Is there a bond in the 3dσ state of an electron and the charges 1.2 and 0.8?

An electron in ℝ³ has H = −½Δ − 1.2/r_A − 0.8/r_B in atomic units, with A and B fixed R apart. In ξ = (r_A+r_B)/R and η = (r_B−r_A)/R, the level that becomes 3d in the united atom, 3dσ, has axial angular momentum m = 0, no node in ξ and 2 nodes in η. With its energy E(R), does W = E + 0.96/R have a well, or dip under its limit at infinite R?

Bounds are rounded outwards (lower ones down, upper ones up), with the well's depth rounded down and distances after "good to" up. The percentage comes from the printed numbers.

1sσ, 2pσ and 3dσ never cross, so at large R they end at −18/25 (n = 1 on A), −8/25 (n = 1 on B) and −9/50 (n = 2 on A), 3dσ with parabolic numbers n₁ = 0, n₂ = 1. There W ≈ −9/50 + 4/(25R) − 2/R² − 10/(3R³) (uncertified), which repels at long range through the charges 0.8 and 0.2 of the fragments.

With E = −2p²/R², 2r_Ar_B(H−E) is the sum of X = −∂(ξ²−1)∂ + p²(ξ²−1) − 2Rξ on ξ > 1 and Y = −∂(1−η²)∂ + p²(1−η²) − 0.4Rη on |η| < 1. X's lowest eigenvalue α and Y's third β grow with p and cancel at the level, so 3dσ lies above a trial energy exactly when α + β > 0 there. On Laguerre and Legendre series, X and Y are diagonal plus a sum of squares. Dropping the squares beyond a cut gives exact floors under α and β, and zeroing the coefficients beyond it gives ceilings.
An uncertified scan of the curve suggests three distances, and their energies the trial value W = −0.188, where p² = 0.48R + 0.094R²:
R = 8, p² ≈ 9.8560: α ≥ −11.48 and β ≥ 11.54, so α + β ≥ 0.06.
R = 10, p² ≈ 14.200: α ≤ −14.31 and β ≤ 14.24, so α + β ≤ −0.07.
R = 12, p² ≈ 19.296: α ≥ −17.14 and β ≥ 17.28, so α + β ≥ 0.14.
So W is under −0.188 at 10 but above it at 8 and 12, and has a minimum between. Shorter cuts at N Laguerre and L Legendre terms show how many that takes:
N | L | W(8) ≥ | W(10) ≤ | W(12) ≥ | well? | time
2 | 4 | −0.2423 | −0.1715 | −0.2839 | undecided | 8 ms
2 | 6 | −0.1901 | −0.1886 | −0.2039 | undecided | 7 ms
2 | 8 | −0.1863 | −0.1893 | −0.1863 | yes | 8 ms
3 | 10 | −0.1861 | −0.1894 | −0.1858 | yes | 8 ms

Closer triples narrow it. W(9.4) is at least 7.4×10⁻⁵ under W(9.2) and 2.3×10⁻⁵ under W(9.6). W(9.44) is at least 8.5×10⁻⁷ under W(9.42) and 8.3×10⁻⁸ under W(9.46). W(9.448) is at least 5.6×10⁻⁹ under W(9.446) and 3.7×10⁻⁹ under W(9.45). So a minimum lies within 0.002 of 9.448, where W ≤ −0.18971.

Here are more enclosures along 3dσ. The kinetic energy T, and W's slope, which the virial theorem gives as −(W+T)/R from unrounded values, are uncertified.
R | E | W + 9/50 | T | slope
5.7 | [−0.3130, −0.3129] | [0.0354, 0.0356] | 0.350 | −0.036
7.6 | [−0.30946, −0.30945] | [−0.00315, −0.00313] | 0.251 | −0.0089
9.4 | [−0.29185, −0.29184] | [−0.00973, −0.00971] | 0.191 | −0.00012
12 | [−0.26580, −0.26579] | [−0.00580, −0.00579] | 0.161 | 0.0021
15 | [−0.24479, −0.24478] | [−0.00079, −0.00078] | 0.163 | 0.0012
24 | [−0.2172, −0.2171] | [0.0028, 0.0029] | 0.175 | 7.1×10⁻⁵
28.7 | [−0.2106, −0.2105] | [0.0028, 0.0030] | 0.177 | −2×10⁻⁸

To cover the gaps between these points, note that the product RE falls as R grows, with slope −T. So a floor under E at R keeps W ≥ −0.198 inwards as far as (RE + 0.96)/(−0.198):
E(28.7) ≥ −0.211 gives RW ≥ −5.0957, good to 25.8.
E(25.8) ≥ −0.215 gives RW ≥ −4.587, good to 23.2.
E(23.2) ≥ −0.219 gives RW ≥ −4.1208, good to 20.9.
E(20.9) ≥ −0.224 gives RW ≥ −3.7216, good to 18.8.
E(18.8) ≥ −0.23 gives RW ≥ −3.364, good to 17.
E(17) ≥ −0.236 gives RW ≥ −3.052, good to 15.5.
E(15.5) ≥ −0.243 gives RW ≥ −2.8065, good to 14.2.
E(14.2) ≥ −0.25 gives RW ≥ −2.59, good to 13.1.
E(13.1) ≥ −0.257 gives RW ≥ −2.4067, good to 12.16.
E(12.16) ≥ −0.265 gives RW ≥ −2.2624, good to 11.43.
In all, 24 steps reach 0, the shortest 0.38 long at R = 9.02. W ≥ −0.1915 takes 52 steps (0.4 s). W ≥ −0.19 takes 123 steps (0.9 s).

So the least W for R ≤ 28.7 is in [−0.19, −0.18971], a gap of 3.0% of the depth 0.00971 that comes next. 3dσ is bound by at least 0.00971 hartree (0.26 eV) against −9/50, behind a barrier that rises at least 0.0029 above that limit, as W(28.7) ≥ −0.17706. Multiplying both charges by t, at R/t, multiplies E by t² and the repulsion by t³, so it stays bound for t < 1 + 0.00971×9.448/0.96, which is at least 1.095.